Heisenberg square-lattice fragment of six spins with a staggered mode

With Pauli matrices X, Y, Z, and no cut-off on the quanta, whose energy is the unit,
H = h + a†a + gV(a + a†), g = 0.3,
h = Z₁ + Z₂ + Z₃ + Z₄ + Z₅ + Z₆ + X₁X₂ + Y₁Y₂ + Z₁Z₂ + X₂X₃ + Y₂Y₃ + Z₂Z₃ + X₂X₅ + Y₂Y₅ + Z₂Z₅ + X₃X₄ + Y₃Y₄ + Z₃Z₄ + X₄X₅ + Y₄Y₅ + Z₄Z₅ + X₅X₆ + Y₅Y₆ + Z₅Z₆,
V = Z₁ − Z₂ + Z₃ − Z₄ + Z₅ − Z₆.
Enclose the lowest energy E.

Bounds are rounded outwards (lower ones down, upper ones up). Gaps come from the printed numbers.

h has the lowest level −11.013. With |A|² = A†A, dropping |a + gV|² leaves h − 0.09V² ≥ −12.607, where
V² = 6 − 2(Z₁Z₂ − Z₁Z₃ + Z₁Z₄ − Z₁Z₅ + Z₁Z₆ + Z₂Z₃ − Z₂Z₄ + Z₂Z₅ − Z₂Z₆ + Z₃Z₄ − Z₃Z₅ + Z₃Z₆ + Z₄Z₅ − Z₄Z₆ + Z₅Z₆).
The bound ignores the commutators
C = [h, V] = 4i(X₁Y₂ − Y₁X₂ − X₂Y₃ + Y₂X₃ − X₂Y₅ + Y₂X₅ + X₃Y₄ − Y₃X₄ − X₄Y₅ + Y₄X₅ + X₅Y₆ − Y₅X₆),
D = [V, C] = −16(X₁X₂ + Y₁Y₂ + X₂X₃ + Y₂Y₃ + X₂X₅ + Y₂Y₅ + X₃X₄ + Y₃Y₄ + X₄X₅ + Y₄Y₅ + X₅X₆ + Y₅Y₆),
C†C = 192 − 32(Z₁Z₂ − X₁X₃ − Y₁Y₃ − X₁X₅ − Y₁Y₅ + Z₂Z₃ + Z₂Z₅ − X₂X₆ − Y₂Y₆ + Z₃Z₄ + Z₄Z₅ − X₄X₆ − Y₄Y₆ + Z₅Z₆) + 64(X₂X₄ + Y₂Y₄ + X₃X₅ + Y₃Y₅) + 32(X₁Y₂X₃Y₄ − X₁Y₂Y₃X₄ − Y₁X₂X₃Y₄ + Y₁X₂Y₃X₄ − X₁Y₂X₄Y₅ + X₁Y₂Y₄X₅ + Y₁X₂X₄Y₅ − Y₁X₂Y₄X₅ + X₁Y₂X₅Y₆ − X₁Y₂Y₅X₆ − Y₁X₂X₅Y₆ + Y₁X₂Y₅X₆ − X₂X₃Y₄Y₅ − X₂Y₃Y₄X₅ − Y₂X₃X₄Y₅ − Y₂Y₃X₄X₅ − X₂Y₃X₅Y₆ + X₂Y₃Y₅X₆ + Y₂X₃X₅Y₆ − Y₂X₃Y₅X₆ + X₃Y₄X₅Y₆ − X₃Y₄Y₅X₆ − Y₃X₄X₅Y₆ + Y₃X₄Y₅X₆) + 64(X₂Y₃X₄Y₅ + Y₂X₃Y₄X₅).

Eigenstates have ⟨[H, Va]⟩ = ⟨(C − V)a − gV²⟩ = 0. Adding cg times this and its adjoint turns the square into |a + g(1 − c)V − gcC|², and leaves h − g²[(1 + c²)V² − c(1 − c)D + c²C†C]. Its lowest level, a lower bound on E for any c, is at least −12.378 at c = 0.03, −12.261 at 0.05, −12.100 at 0.1, −12.129 at 0.15 and −12.603 at 0.2 (near the best of eleven values tried, 20 ms in all). For c = 0.1 the operator is
h − 0.0909V² + 0.0081D − 0.0009C†C.

The adiabatic bound works with the coordinate q = (a + a†)/2 instead. The zero-point energy of an oscillator of frequency κ gives a†a ≥ (1 − κ²)q² − (1 − κ)/2, and what is left can be minimized at each q. The lowest level of h + 0.6qV is concave in q, so it lies above its chords, and its slope is at most 3.6 in size. At q = 0, ±0.4, …, ±2.4 it is at least −11.013, −11.121, −12.017, −13.089, −14.248, −15.461, −16.715. With κ = 0.1 the worst piece is −9.612 − 2.8975q + 0.99q² − 0.45, at q ≈ 1.463, so E ≥ −12.183. A finer and wider grid gives −12.175 at κ = 0.1, and a coherent state at q = 1.5 gives E ≤ −11.701.

Ritz gives −11.153 with 1 quantum, −11.387 with 2, −11.661 with 4 and −11.7719 with 8. From below, E ≥ x if every 64×64 pivot Fₙ = h + n − x − (n + 1)g²VFₙ₊₁⁻¹V is positive, where a completed square shows Fₙ ≥ n/2 for large n. With that and Ritz at 27 quanta, E is in [−11.7746126, −11.7746125] (0.2 s). Relative to the shift from h's level (≈ 0.762) the gaps are 109% (square), 43% (commutator) and 53% (adiabatic).

uncertified means | h | V² | D | C†C
lowest level at c = 0 | −10.42 | 24.30 | 97.57 | 259.70
at c = 0.1 | −10.23 | 26.05 | 90.71 | 261.23
Ritz state, with ⟨a†a⟩ ≈ 1.9 | −9.67 | 27.19 | 79.76 | 350.02

As g varies, with the lower bounds on the left:
g | square | commutator (c) | adiabatic (κ) | E | coherent state
0.075 | −11.068 | −11.033 (0.1) | −11.043 (0.94) | [−11.022, −11.021] | −11.012
0.15 | −11.234 | −11.093 (0.1) | −11.138 (0.75) | [−11.050, −11.049] | −11.012
0.225 | −11.696 | −11.363 (0.15) | −11.344 (0.35) | [−11.101, −11.100] | −11.012
0.3 | −12.607 | −12.100 (0.1) | −12.175 (0.1) | [−11.775, −11.774] | −11.701
0.45 | −15.648 | −15.123 (0.05) | −15.366 (0.05) | [−14.898, −14.897] | −14.874
0.6 | −20.567 | −20.099 (0.05) | −20.519 (0) | [−20.030, −20.029] | −20.017